Three spinless fermions in a double well, in one dimension

Three spinless fermions (ħ = m = 1) move in the continuum on the whole line, in the potential v(x) = −5/cosh²((x + 1.25)/0.75) − 5.5/cosh²((x − 1.25)/0.75). They have the Rydberg-dressed repulsion w(r) = 0.5/[1 + r⁶]. E is the lowest level, and E′ the second level.

Bounds, including those on v and orbital energies, are rounded outwards (lower ones down, upper ones up). Gaps come from the printed numbers.

Cutting the line at ±10 with Neumann conditions can only lower E, and v ≥ −0.001 outside. With one, two or three particles out there, their repulsion dropped and the rest bounded as below, the energy is at least −7.074 − 0.001 = −7.075, −3.746 − 2 × 0.001 = −3.748 or −3 × 0.001 = −0.003. So a lower bound for |x| < 10 holds on the whole line, up to −7.075.

Inside the cuts, orbitals 1 to 7 have energies of at least −3.746, −3.341, −1.240, −0.575, 0.008, 0.021, 0.104. Dropping w gives E ≥ −3.746 − 3.341 − 1.240 = −8.327.

A preliminary trial state gives E ≤ −8.02. Bazley's inequality w ≥ P[P(w + c)⁻¹P]⁻¹P − c holds for any projection P and shift c > 0. If P keeps the orbital products with energy under the cutoff −8.02 + 3c, all others stay at or above −8.02, and a finite matrix gives the bound. Projected singly, the pairs in the orbitals (1,2,3), even or odd under exchange, would trade means for harmonic means:
pair | number | ⟨w⟩ | 1/⟨1/(w + 0.3)⟩ − 0.3
(1,2) odd | 1 | 0.030 − 0.016 ≈ 0.014 | 0.010
(1,3) odd | 1 | 0.222 − 0.051 ≈ 0.171 | 0.113
(2,3) odd | 1 | 0.147 − 0.030 ≈ 0.117 | 0.072
First order is about −8.327 + 0.014 + 0.171 + 0.117 ≈ −8.025. The cutoff −7.12 keeps two states and gives −8.103. The best trial state's main configurations in the first eight orbitals have these uncertified weights.
orbitals | energy | in that matrix's lowest state | in the best trial state (hard-wall orbitals)
(1,2,3) | −3.746 − 3.341 − 1.240 = −8.327 | 1.0000 | 0.9967
(1,2,5) | −3.746 − 3.341 + 0.008 = −7.079 | left out | 0.0010
(1,2,7) | −3.746 − 3.341 + 0.104 = −6.983 | left out | 0.0008
(1,3,4) | −3.746 − 1.240 − 0.575 = −5.561 | left out | 0.0004
all others | – | under 0.0005 | 0.0011

Rayleigh–Ritz with walls at ±10 gives upper bounds, and gaps are relative to w's effect, 0.296.
c | cutoff | Neumann states | lower | upper | gap | time
0.3 | −7.12 | 2 | −8.103 | −8.022 | 27% | 60 ms
1 | −5.02 | 15 | −8.051 | −8.027 | 8.1% | 90 ms
1.5 | −3.52 | 53 | −8.041 | −8.028 | 4.4% | 0.11 s
2 | −2.02 | 139 | −8.0354 | −8.0298 | 1.9% | 0.15 s
3 | 0.98 | 438 | −8.0323 | −8.0308 | 0.51% | 0.33 s
So −8.0323 ≤ E ≤ −8.0308. Removing particles in turn leaves two particles in [−7.07309, −7.07308], costing 0.95771 to 0.95922, then one particle in [−3.74587, −3.74586], costing 3.32721 to 3.32723.

The same method encloses the other state.
state | bound without w (inside the cuts) | main orbitals and weight | lower | upper | minus E
second level | −7.662 | (1,2,4), 98% | −7.4158 | −7.4145 | [0.6150, 0.6178]

Other repulsions give:
w | E | E′ − E
0.05/[1 + r⁶] | [−8.29526, −8.29524] | [0.66083, 0.66088]
0.125/[1 + r⁶] | [−8.25038, −8.25026] | [0.65427, 0.65450]
0.25/[1 + r⁶] | [−8.17651, −8.17610] | [0.64246, 0.64322]
0.75/[1 + r⁶] | [−7.8928, −7.8899] | [0.5819, 0.5870]